Bounds on ground-state correlations in the Hubbard model on the Bernal bilayer of honeycomb lattices at n = 1/2

Spin-½ electrons move on an infinite two-dimensional lattice with sites A, B, C and D in each cell. Each cell's bonds, with the far end's cell offset in brackets, are of two types:
  α (in the layers): A–B, C–D, B–A(1,0), D–C(1,0), B–A(0,1), D–C(0,1)
  β (between the layers): B–C
Coordination numbers are 3 for A and D, and 4 for B and C.

  H = −Σ_bonds t T_ij + Σ_sites U d_i,

with T_ij = Σ_σ (c†_iσ c_jσ + h.c.), n_i = n_i↑ + n_i↓ and d_i = n_i↑ n_i↓. Here t = 1 and U = 8. There are n = 1/2 electrons per site, or 2 per cell, and e is the ground-state energy per site. What can be proved about ⟨d(A00)⟩ and ⟨n(B00)⟩ and about other local means, in any ground state averaged over the translations and point symmetries of H? Sites are named by position, so B10 is site B of cell (1,0).

Bounds and proved ranges are rounded outwards (lower ends down, upper ends up). Percentages and ratios come from the printed numbers.

Averaging also over spin rotations changes none of the means bounded here. The state's expectation values (moments) have the given density, and obey four more kinds of constraint. Minimizing and maximizing a mean over all symmetric moments that do so is a semidefinite program, whose dual certifies the range.

Positivity: ⟨O†O⟩ ≥ 0 for every O on one bond, and for all linear combinations of the following. Operators are taken from windows: those of radius 0 to 2, counted in bonds, around the sites A00 B00 hold 2, 7 and 20 sites. The largest supplies c_i; b_i. That of radius 1 supplies S_i; {n_i, n_i²}; c_i c_i; c†_i c_j; c_i c_j; ñ_i c_j; S_i c_j; c†_i c_j c_j; S_i S_j. Here a pair i, j is a bond; ñ_i = n_i − 1; b_iσ = (2n_i,−σ − 1)c_iσ; S is the spin. Adjoints and all spin components are included. Positivity is also imposed for all O on the sites A00 B00 C00, A00 B00 A01 and B00 A01 B01. These involve 718 moments and give e ≥ −1.069.

Energy: a ground state lies below every trial state. Uncorrelated sites, filled at random so as to minimize just the on-site terms, have energy 0. A Hartree–Fock state (local spins up to 0.24, a net spin of 0.13 per site) gives e ≤ −0.837. Separate strips holding 6/7 of the bonds, in matrix-product states of bond dimension 120, give e ≤ −0.835. So the moments' energy is held below −0.837.

Stationarity: ⟨[H, O]⟩ = 0 for every number-conserving O. A search among O of low degree gave 27 independent equations with no new moments, raising the bound to −1.068. Of four simple examples, the three most violated without stationarity follow. We write P_ij = c†_i↑ c†_i↓ c_j↓ c_j↑ + h.c., X_ij = Σ_σ (c†_iσ c_jσ + h.c.) n_i,−σ, Y_ij = Σ_σ (c†_iσ c_jσ + h.c.)(n_i,−σ − n_j,−σ)², S_ij = ½ c†_i σ c_j + h.c. (σ being the Pauli matrices) and R_kij = c†_k↑ c†_k↓ (c_i↓ c_j↑ + c_j↓ c_i↑) + h.c.
O = Σ_σ c†_iσ c_jσ − h.c., with i = B10, j = A10, gives after merging equivalent terms
  −2⟨n(A10)⟩ + 2⟨n(B10)⟩ − 8⟨X(A10,B10)⟩ + 8⟨X(B10,A10)⟩ − ⟨T(A10,C10)⟩ − 2⟨T(A10,A11)⟩ + 2⟨T(B00,B10)⟩ = 0.
Without stationarity, the moments found at the lowest and highest ⟨d(A00)⟩ make it 0.75 and −1.77.
O = Σ_σ n_i,−σ c†_iσ c_jσ − h.c., with i = A10, j = B10, gives after merging equivalent terms
  4⟨d(A10)⟩ − ⟨n(A10) n(B10)⟩ + 4⟨S(A10)·S(B10)⟩ + 2⟨P(A10,B10)⟩ + 4⟨X(A10,B10)⟩ − 4⟨X(B10,A10)⟩ + 4⟨Y(A10,B10)⟩ + ⟨X(A10,C10)⟩ + 2⟨X(A10,A11)⟩ − ⟨n(A10) T(B00,B10)⟩ + 4⟨S(A10)·S(B00,B10)⟩ + 2⟨R(A10,B00,B10)⟩ = 0.
Without stationarity, the moments found at the lowest and highest ⟨d(A00)⟩ make it −0.51 and 1.74.
O = Σ_σ n_i,−σ c†_iσ c_jσ − h.c., with i = B10, j = A10, gives after merging equivalent terms
  4⟨d(B10)⟩ − ⟨n(A10) n(B10)⟩ + 4⟨S(A10)·S(B10)⟩ + 2⟨P(A10,B10)⟩ − 4⟨X(A10,B10)⟩ + 4⟨X(B10,A10)⟩ + 4⟨Y(A10,B10)⟩ + 2⟨X(B00,B10)⟩ − 0.5⟨n(B10) T(A10,C10)⟩ + 2⟨S(B10)·S(A10,C10)⟩ + ⟨R(B10,A10,C10)⟩ − ⟨n(B10) T(A10,A11)⟩ + 4⟨S(B10)·S(A10,A11)⟩ + 2⟨R(B10,A10,A11)⟩ = 0.
Without stationarity, the moments found at the lowest and highest ⟨d(A00)⟩ make it 0.33 and −0.15.

Stability: the state is a ground state of H − μN for some chemical potential μ, so ⟨O†[H − μN, O]⟩ ≥ 0. This is imposed for linear combinations of one-site operators from the window of radius 1. Since μ is unknown, they have to conserve N. For Hermitian O it is the sum rule ⟨[O, [H, O]]⟩ ≥ 0:
  O = d(A00) gives 3⟨X(A00,B00)⟩ ≥ 0;
  O = n(A00) gives 3⟨T(A00,B00)⟩ ≥ 0.

The table has the proved ranges as constraints are added, and then as some are weakened again.
constraints | ⟨d(A00)⟩ | ⟨n(B00)⟩ | seconds
single bonds and energy | 0.000 to 0.166 | 0.076 to 0.942 | 0.1
positivity and energy | 0.000 to 0.079 | 0.230 to 0.824 | 3
+ stationarity | 0.000 to 0.052 | 0.342 to 0.730 | 3
+ stability | 0.000 to 0.052 | 0.342 to 0.730 | 3
no energy ceiling | 0.000 to 0.375 | 0.044 to 0.960 | 2
no energy ceiling and no stability | 0.000 to 0.463 | 0.015 to 0.987 | 2
For ⟨d(A00)⟩, stationarity narrows the range by 34%. With no ceiling it is 7.2 times as wide, and there stability cuts 19% of the range. For ⟨n(B00)⟩, stationarity narrows the range by 35%. With no ceiling it is 2.4 times as wide, and there stability cuts 5.8% of the range.

With all constraints, the proved ranges are these, beside uncertified values.
mean | bonds apart | proved range | best trial state
⟨n(B00)⟩ | 0 | 0.342 to 0.730 | 0.513
⟨n(A00)⟩ | 0 | 0.270 to 0.658 | 0.487
⟨d(A00)⟩ | 0 | 0.000 to 0.052 | 0.001
⟨d(B00)⟩ | 0 | 0.000 to 0.062 | 0.007
⟨T(B00,C00)⟩ | 1 | −0.354 to 1.083 | 0.393
⟨T(A00,B00)⟩ | 1 | 0.431 to 0.713 | 0.512
⟨T(A00,A01)⟩ | 2 | −0.192 to 0.502 | 0.004
⟨T(B00,B10)⟩ | 2 | −0.201 to 0.467 | −0.004
⟨S(A00)·S(B00)⟩ | 1 | −0.136 to 0.064 | 0.042
⟨S(B00)·S(C00)⟩ | 1 | −0.406 to 0.126 | −0.031
⟨S(A00)·S(C00)⟩ | 2 | −0.241 to 0.105 | −0.024
⟨n(A00) n(B00)⟩ | 1 | 0.078 to 0.332 | 0.185
⟨n(B00) n(C00)⟩ | 1 | 0.000 to 0.554 | 0.238
⟨n(A00) n(A01)⟩ | 2 | 0.009 to 0.506 | 0.237
⟨P(B00,C00)⟩ | 1 | −0.095 to 0.111 | 0.013
⟨P(A00,B00)⟩ | 1 | −0.039 to 0.063 | 0.001

The sign of the spin correlation is left open for ⟨S(A00)·S(B00)⟩, ⟨S(B00)·S(C00)⟩ and ⟨S(A00)·S(C00)⟩. The energy itself is known to 28% of the 0.837 gained over the uncorrelated sites: −1.068 ≤ e ≤ −0.837.